Nucleation of superconductivity in a film in a uniform magnetic field

The linearized Ginzburg–Landau operator H = −∂²/∂x² + (−i∂/∂y − A(x))² acts in the continuum strip, with ∂ψ/∂x = 0.25ψ at x = 0 and ∂ψ/∂x = −0.25ψ at x = 1.5. The field B = A′ is 1 for 0 < x < 1.5, and A(0) = 0. Enclose E, the bottom of the spectrum.

Bounds are rounded outwards (lower ones down, upper ones up), and the least values of G and the parabolas' minima are rounded down. Gaps come from the printed numbers.

Here A = x. For ψ = e^(iky)f(x), the potential for f is (A − k)², with lowest level E(k).

From above, take f = 6 + x − x² on 0 < x < 1.5.
x | ∫f² | ∫f′² | ∫Af² | ∫A²f²
0 to 1.5 | 4329/80 | 3/2 | 24921/640 | 168561/4480
The best k is ⟨A⟩ ≈ 0.7196, with energy 0.0277 + 0.6953 − 0.5178 + 0.2937 (the last from the boundary), so E ≤ 0.499.

At k = 0.8, for any continuous F, expanding ∫(f′ + Ff)² ≥ 0 bounds E(k) by the least of G = F′ − F² + (A − 0.8)².
x | F | G | least
0 to 0.25 | −0.25 + 0.16x | 0.7375 − 1.52x + 0.9744x² | 0.418
0.25 to 0.5 | −0.29 + 0.32x | 0.8759 − 1.4144x + 0.8976x² | 0.393
0.5 to 0.75 | −0.33 + 0.4x | 0.9311 − 1.336x + 0.84x² | 0.401
0.75 to 1 | −0.33 + 0.4x | 0.9311 − 1.336x + 0.84x² | 0.399
1 to 1.25 | −0.29 + 0.36x | 0.9159 − 1.3912x + 0.8704x² | 0.395
1.25 to 1.5 | −0.14 + 0.24x | 0.8604 − 1.5328x + 0.9424x² | 0.416
The boundary terms have the right sign, as F(0) = −0.25 ≥ −0.25 and F(1.5) = 0.22 ≤ 0.25, so E(0.8) ≥ 0.393, against an uncertified estimate of 0.493.

A ranges from 0 to 1.5, and beyond those k the potential only rises. In between, E(k) − k² is a minimum of functions linear in k, so it's concave and lies above its chords. Fine step potentials bound E(k) at each node:
k | E(k) ≥ | parabola below E back to the last node (rounded) | its minimum
0 | 0.973 | – | –
0.6 | 0.509 | k² − 1.3733k + 0.9730 | 0.509 at 0.6
0.8 | 0.492 | k² − 1.4850k + 1.0400 | 0.488 at 0.74
1.5 | 0.973 | k² − 1.6129k + 1.1423 | 0.491 at 0.81
The weakest stretch, 0.6 to 0.8, gives E ≥ 0.488.

Finite elements at k = 0.75 give E ≤ 0.490716. Adding nodes where the bound is weakest, with each E(k) bounded to five places:
nodes | weakest k | lower | gap/max abs(B) | seconds
2 | 0.75 | 0.410 | 0.081 | 0.03
4 | 0.74 | 0.4895 | 0.0012 | 0.05
6 | 0.75 | 0.490657 | 5.9e-5 | 0.06
With 6 nodes, the parabolas stay above the unrounded upper bound outside [0.74, 0.8], so any minimizing k lies there.

At k = 0.75, ⟨x⟩ ≈ 0.75, ⟨(A − k)²⟩ ≈ 0.176 and E″ ≈ 1.7 (uncertified). The commutator bound H ≥ B ≥ 1 is false here, as it omits a boundary term.